Free energy of a spin-1 Heisenberg cluster of six sites

Quantum spins a, b, c, d, e, f of size 1 have H = ΣJ S·S′ = 2 (a·b + a·d) + a·e + b·c + b·f + c·d + d·e. With ħ and Boltzmann's constant 1, bound F = −T ln Z at T = 2.

Bounds are rounded outwards (lower ones down, upper ones up), and the gaps between them come from the printed numbers.

There are 3⁶ = 729 states. With X = S(S + 1) = 2, the means mₙ of Hⁿ over them are m₁ = 0, m₂ = ΣJ²XX′/3 = (2×4×2² + 5×2²)/3 = 52/3 and, with one triangle, ade, m₃ = (2/3)ΣΠ(JX) − ΣJ³XX′/6 = (2/3)(16) − 84/6 = −10/3. Exact integer traces give the next ones as 6904/9, −14050/27, 141016/3, −5182366/81.

Adding angular momenta, 2 a·(b + d) ≥ −6, e·(a + d) ≥ −3, c·(b + d) ≥ −3 and b·f ≥ −2, so H ≥ −14. Parallel spins give the ceiling 9.

Z/729 is the mean over the spectrum of φ(x) = exp(−(1/2)x), whose derivatives alternate in sign. A Gauss, Radau or Lobatto rule replaces the spectrum by a few weighted nodes with the same first K moments. It fixes none, one or both of those two ends as nodes, and the others are the roots of an orthogonal polynomial. By Hermite's remainder it overestimates Z if it has a node at −14, and otherwise underestimates it.
K = 2: Radau gives (13/160) φ(−14) + (147/160) φ(26/21) ≈ 89.10 + 0.49, so F ≥ −22.174.
   Radau gives (243/295) φ(−52/27) + (52/295) φ(9) ≈ 2.158 + 0.002, so F ≤ −14.723.
K = 3: Lobatto gives 0.0342733 φ(−14) + 0.8408 φ(−125/163) + 0.12495 φ(9) ≈ 37.59 + 1.23 + 0.001, so F ≥ −20.502.
   Gauss, from the roots of 78x² + 15x − 1352, gives 0.48846 φ(−4.2606) + 0.5115 φ(4.068) ≈ 4.112 + 0.067, so F ≤ −16.043.
K = 4: Radau, from the roots of 20589x² − 40080x − 302351, gives 0.012697 φ(−14) + 0.5927 φ(−2.980) + 0.3946 φ(4.927) ≈ 13.924 + 2.630 + 0.034, so F ≥ −18.801.
   Radau, from the roots of 15303x² + 59565x − 156202, gives 0.30473 φ(−5.6872) + 0.6279 φ(1.795) + 0.06734 φ(9) ≈ 5.234 + 0.256 + 0.001, so F ≤ −16.589.
K = 5: Lobatto, from the roots of x² + 1.9245x − 11.716, gives 0.005673 φ(−14) + 0.40060 φ(−4.5178) + 0.5392 φ(2.593) + 0.05455 φ(9) ≈ 6.22 + 3.83 + 0.15 + 0.0006, so F ≥ −17.829.
   Gauss, from the roots of x³ + 0.67608x² − 44.126x − 8.3854, gives 0.1806 φ(−6.897) + 0.6072 φ(−0.1896) + 0.2122 φ(6.411) ≈ 5.680 + 0.668 + 0.009, so F ≤ −16.882.
K = 6: Radau, from the roots of x³ − 1.7440259x² − 39.415243x + 27.154045, gives 0.0025566 φ(−14) + 0.256614 φ(−5.82411) + 0.5752395 φ(0.6765267) + 0.1656 φ(6.892) ≈ 2.8037 + 4.7203 + 0.4102 + 0.0053, so F ≥ −17.328.
   Radau, from the roots of x³ + 5.43672x² − 25.5962x − 56.9786, gives 0.11170 φ(−7.7845) + 0.50533 φ(−1.7752) + 0.3445 φ(4.123) + 0.03846 φ(9) ≈ 5.476 + 1.228 + 0.044 + 0.0004, so F ≤ −17.001.

Twenty traces took 0.3 s. Gaps are relative to −T ln 729 − F, which is 3.88 at the last row's midpoint, and some odd K are skipped.
K | F ≥ | F ≤ | gap
6 | −17.328 | −17.001 | 8.4%
7 | −17.135 | −17.042 | 2.4%
8 | −17.082 | −17.056 | 0.67%
9 | −17.0651 | −17.0597 | 0.14%
10 | −17.0618 | −17.0606 | 0.031%
12 | −17.060926 | −17.060887 | 0.0010%
14 | −17.06089474 | −17.06089382 | 2.4×10⁻⁵%
For the lower bound at K = 6, the bond-by-bond floor −18 gives −17.712, and the floor −10.03 from a certified diagonalization gives −17.121.

The susceptibility has χT = tr M²e^(−H/T)/Z, with M = ΣSᶻ. The same rules bound that trace, on the spectrum weighted by M², and it is divided by the opposite bound on Z. The mean of M² over all states is ΣX/3 = 4, that of M²H is (2/9)ΣJXX′ = 8, and higher powers of H give 2356/27, 10312/27, 346204/81, 5636984/243. With K = 12:
T | F ≥ | F ≤ | χT ≥ | χT ≤
8 | −53.815 | −53.814 | 3.141 | 3.142
4 | −28.484 | −28.483 | 2.543 | 2.544
2 | −17.061 | −17.060 | 1.865 | 1.866
1 | −12.66 | −12.63 | 1.37 | 1.44
1/2 | −11.93 | −11.04 | 0.20 | 12.19